Cutting a C₁₂H₈ hydrocarbon with one square and two pentagons into fragments: lower bounds in the Hubbard model

The molecule is C₁₂H₈, with the SMILES C=C1C=CC2=C1C(=C)C1=C2C=C1. Its 12 carbons, numbered in that order, have one π orbital each, and the 14 bonds are 1–2–…–8, 9–10–11–12, 2–6, 5–10, 7–9 and 9–12. The Hamiltonian is H = −t Σ hᵢⱼ + U Σ nᵢ↑nᵢ↓, where hᵢⱼ = Σσ (c†ᵢσ cⱼσ + h.c.) hops along a bond. Here t = 1 and U = 4, so energies are in units of t.

We bound E₀, the lowest energy of this finite lattice model with 12 π electrons, using interacting pieces of at most six atoms.

Bounds are rounded outwards (lower ones down, upper ones up), unless marked “about”. Gaps and percentages come from the printed numbers.

From above, the best determinant found, with Sᶻ = 1, gives −5.963 and a Lanczos vector of spin 0 over 853,776 determinants gives E₀ ≤ −7.151, with a hopping energy of −11.9. For a lower bound, put xᵢ = nᵢ − 1 and qᵢ = xᵢ²/2. Since Σxᵢ = 0, the on-site terms equal 4Σqᵢ, and any multiple μΣxᵢ can be subtracted. If H is cut into pieces, E₀ is at least the sum of their lowest eigenvalues, each taken over all electron numbers N and spins S (Anderson's bound).

Start with the stars (an atom and its neighbours). A piece that lies inside a larger one is dropped. Each term is shared equally among those of the 10 pieces that contain it. Here μ = 0. Like pieces share a row.

piece | how many | N, S | energy ≥
−h₁₂ − (1/2)(h₂₃ + h₂₆) + 4q₁ + (4/3)(q₂ + q₃) + q₆ | 1 | 4, 1 | −1.426
−(1/2)(h₂₃ + h₃₄) + (4/3)(q₂ + q₃ + q₄) | 1 | 3, 1/2 | −0.794
−(1/2)(h₂₆ + h₅₆ + h₆₇) + (4/3)(q₂ + q₇) + q₅ + q₆ | 2 | 4, 1 | −1.116
−(1/2)(h₃₄ + h₄₅) + (4/3)(q₃ + q₄) + q₅ | 3 | 3, 1/2 | −0.825
−(1/2)(h₄₅ + h₅₆ + h₅,₁₀) + (4/3)q₄ + q₅ + q₆ + q₁₀ | 2 | 4, 1 | −1.143
−(1/2)(h₆₇ + h₇₉) − h₇₈ + q₆ + q₉ + (4/3)q₇ + 4q₈ | 1 | 4, 1 | −1.443

So E₀ ≥ −1.426 − 0.794 − 2×1.116 − 3×0.825 − 2×1.143 − 1.443 = −10.656. The pieces' ground states disagree: ⟨h₂₃⟩ is 0.76 in {1, 2, 3, 6} but 1.22 in {2, 3, 4} (the trial state has 0.59), and ⟨q₆⟩ is 0.056 in {1, 2, 3, 6} but 0.179 in {2, 5, 6, 7} (the trial state has 0.117). Moving a little of a term to the piece where it contributes the higher energy raises the sum.

The next table tunes the shares, then adds a free-electron piece that spans the whole graph (its minimum is −Σ|one-electron levels|), and then lets overlapping pieces trade terms Sᵢ·Sⱼ, xᵢxⱼ and longer hops that cancel in the sum. Each entry has its own tuned μ. A linking piece is a bond that those rings miss, with its neighbours if that makes at most six.

pieces | how many | atoms in each | equal | tuned | free piece | trades | gap/hopping energy | seconds
bonds | 14 | 2 | −18.60 | −18.47 | −12.78 | −12.78 | 47% | 1.6
stars | 10 | 3–4 | −10.66 | −9.18 | −9.13 | −9.07 | 16% | 1.3
connected triples | 22 | 3 | −12.36 | −11.30 | −10.56 | −10.43 | 28% | 2.8
squares and pentagons with linking pieces | 5 | 4–5 | −9.38 | −8.87 | −8.84 | −8.65 | 13% | 2.0
connected sets of four | 37 | 4 | −12.20 | −8.72 | −8.72 | −8.33 | 9.9% | 31
bonds with all their neighbours | 9 | 4–6 | −10.19 | −8.15 | −8.15 | −7.71 | 4.7% | 31

For the bonds with all their neighbours, the three steps remove 67%, 0% and 14% of the equal shares' gap. The connected sets of four end above the squares and pentagons with linking pieces, although the latter have up to five atoms. Without the free piece, the tuned bonds do worse than simply dropping U, which gives about −15.15.

Here is a whole certificate on the bonds with all their neighbours, with the shares from the column “tuned” rounded. Here μ = 0. Three pieces are left with no terms. A piece's slack is its mean in the trial state less its bound.

piece | copies | N, S | energy ≥ | slack
−0.8h₁₂ − 0.9h₂₃ − 0.5(h₂₆ + h₃₄) + 3.2(q₁ + q₂) + 3.4q₃ + 0.5q₄ − 0.1q₆ | 1 | 5, 1/2 | −1.687 | 0.175
−0.2(h₁₂ + h₂₆) − 0.1(h₂₃ + h₅₆ + h₆₇) + 0.8(q₁ + q₂ + q₆) | 1 | tie, 5 to 7 electrons | −0.419 | 0.058
−0.1(h₄₅ + h₅₆ + h₅,₁₀) + 0.5q₅ + 0.3q₆ + 0.1q₁₀ | 1 | 4, 1 | −0.207 | 0.068
−0.3(h₂₆ + h₅₆) − 0.9h₆₇ − h₇₈ − 0.6h₇₉ + 2.9q₆ + 4(q₇ + q₈) + 0.2q₉ | 1 | tie, 5 to 7 electrons | −1.810 | 0.244
−0.5(h₃₄ + h₅₆ + h₅,₁₀) − 0.9h₄₅ + 0.6q₃ + 3.5q₄ + 3.6q₅ + 0.1q₆ + 0.4q₁₀ | 1 | 5, 1/2 | −1.508 | 0.287
−0.4(h₅,₁₀ + h₇₉) − (h₉,₁₀ + h₉,₁₂ + h₁₀,₁₁ + h₁₁,₁₂) − 0.1q₅ + 3.8q₉ + 3.5q₁₀ + 4(q₁₁ + q₁₂) | 1 | 6, 0 | −2.551 | 0.197

So E₀ ≥ −1.687 − 0.419 − 0.207 − 1.810 − 1.508 − 2.551 = −8.182. The slacks add up to 1.029, which is this certificate's gap up to rounding, and 28% of that lies in the piece on {3, 4, 5, 6, 10}. The best entry in the table of all the cuts gives −7.71 ≤ E₀ ≤ −7.151.